Squares of differential operators for a quartic dispersion

(a) On the line, with p = −i d/dx, let H = p⁴ + 3px²p + x⁴ − (1/2)x². Enclose E₀, the infimum of ⟨H⟩.
(b) As in (a), with H = p⁴ + 3px²p + x⁴ − 3x².
(c) As in (a), with H = p⁴ + 3px²p + x⁴ − 6x².

Bounds are rounded outwards (lower ones down, upper ones up). Gaps and percentages come from the rounded numbers as printed.

(a) H is real, so take ψ real. Products are reduced by parts: ∫fψψ′ = −½∫f′ψ², ∫fψ′ψ″ = −½∫f′ψ′² and ∫fψψ″ = ∫(½f″ψ² − fψ′²).

The squares
  ‖ψ″ − x²ψ + ψ‖² = ⟨p⁴ + 2px²p − 2p² + x⁴ − 2x² − 1⟩
  ‖xψ′‖² = ⟨px²p⟩
  2‖ψ′ + (17/20)xψ‖² = ⟨2p² + (289/200)x² − 17/10⟩
  (11/200)‖xψ‖² = ⟨(11/200)x²⟩
add up to ⟨H − 27/10⟩, so E₀ ≥ 27/10 = 2.7.

Mixing xψ′ into the squares does better:
  ‖ψ″ + x²ψ + (67/30)xψ′ + (16/15)ψ‖² = ⟨p⁴ + (2689/900)px²p − (131/30)p² + x⁴ − (137/30)x² + 34/45⟩
  (11/900)‖xψ′ + (16/11)ψ‖² = ⟨(11/900)px²p + 4/495⟩
  (131/30)‖ψ′ + (126/131)xψ‖² = ⟨(131/30)p² + (2646/655)x² − 21/5⟩
  (53/1965)‖xψ‖² = ⟨(53/1965)x²⟩
These add up to ⟨H − 189/55⟩, so E₀ ≥ 189/55 > 3.436.

The state e^(−x²/2) has ⟨p⁴⟩ = 3/4, ⟨px²p⟩ = 3/4, ⟨x⁴⟩ = 3/4 and ⟨x²⟩ = 1/2, so E₀ ≤ 3/4 + 9/4 + 3/4 − 1/4 = 7/2 = 3.5.

So 3.436 ≤ E₀ ≤ 3.500, a gap of 3.1% of the height above the least value of H's Weyl symbol (2.04). Numerically (uncertified) E₀ ≈ 3.4777. On the same scale the lower bounds 2.700 and 3.436 miss it by 38% and 2.0%, and the upper by 1.1%.

(b) The squares
  ‖ψ″ − x²ψ + (5/3)ψ‖² = ⟨p⁴ + 2px²p − (10/3)p² + x⁴ − (10/3)x² + 7/9⟩
  ‖xψ′‖² = ⟨px²p⟩
  (10/3)‖ψ′ + (3/10)xψ‖² = ⟨(10/3)p² + (3/10)x² − 1⟩
  (1/30)‖xψ‖² = ⟨(1/30)x²⟩
add up to ⟨H − 2/9⟩, so E₀ ≥ 2/9 > 0.222.

Mixing xψ′ into the squares does better:
  ‖ψ″ + x²ψ + (67/30)xψ′ + (4/5)ψ‖² = ⟨p⁴ + (2689/900)px²p − (23/6)p² + x⁴ − (51/10)x² + 64/75⟩
  (11/900)‖xψ′ + (12/11)ψ‖² = ⟨(11/900)px²p + 1/825⟩
  (23/6)‖ψ′ + (17/23)xψ‖² = ⟨(23/6)p² + (289/138)x² − 17/6⟩
  (2/345)‖xψ‖² = ⟨(2/345)x²⟩
These add up to ⟨H − 653/330⟩, so E₀ ≥ 653/330 > 1.978.

The state e^(−x²/3) has ⟨p⁴⟩ = 1/3, ⟨px²p⟩ = 3/4, ⟨x⁴⟩ = 27/16 and ⟨x²⟩ = 3/4, so E₀ ≤ 1/3 + 9/4 + 27/16 − 9/4 = 97/48 < 2.021.

So 1.978 ≤ E₀ ≤ 2.021, a gap of 1.6% of the height above the least value of H's Weyl symbol (2.75). Numerically (uncertified) E₀ ≈ 1.9957. On the same scale the lower bounds 0.222 and 1.978 miss it by 64% and 0.64%, and the upper by 0.92%.

(c) The squares
  ‖ψ″ − x²ψ + (25/8)ψ‖² = ⟨p⁴ + 2px²p − (25/4)p² + x⁴ − (25/4)x² + 497/64⟩
  ‖xψ′‖² = ⟨px²p⟩
  (25/4)‖ψ′ + (9/50)xψ‖² = ⟨(25/4)p² + (81/400)x² − 9/8⟩
  (19/400)‖xψ‖² = ⟨(19/400)x²⟩
add up to ⟨H + 425/64⟩, so E₀ ≥ −425/64 > −6.641.

Mixing xψ′ into the squares does better:
  ‖ψ″ + x²ψ + (67/30)xψ′ + (2/15)ψ‖² = ⟨p⁴ + (2689/900)px²p − (5/2)p² + x⁴ − (193/30)x² + 43/25⟩
  (11/900)‖xψ′ + (2/11)ψ‖² = ⟨(11/900)px²p − 1/550⟩
  (5/2)‖ψ′ + (31/75)xψ‖² = ⟨(5/2)p² + (961/2250)x² − 31/30⟩
  (7/1125)‖xψ‖² = ⟨(7/1125)x²⟩
These add up to ⟨H + 113/165⟩, so E₀ ≥ −113/165 > −0.685.

The state e^(−x²/4) has ⟨p⁴⟩ = 3/16, ⟨px²p⟩ = 3/4, ⟨x⁴⟩ = 3 and ⟨x²⟩ = 1, so E₀ ≤ 3/16 + 9/4 + 3 − 6 = −9/16 < −0.562.

So −0.685 ≤ E₀ ≤ −0.562, a gap of 1.8% of the height above the least value of H's Weyl symbol (6.85). Numerically (uncertified) E₀ ≈ −0.6464. On the same scale the lower bounds −6.641 and −0.685 miss it by 88% and 0.56%, and the upper by 1.2%.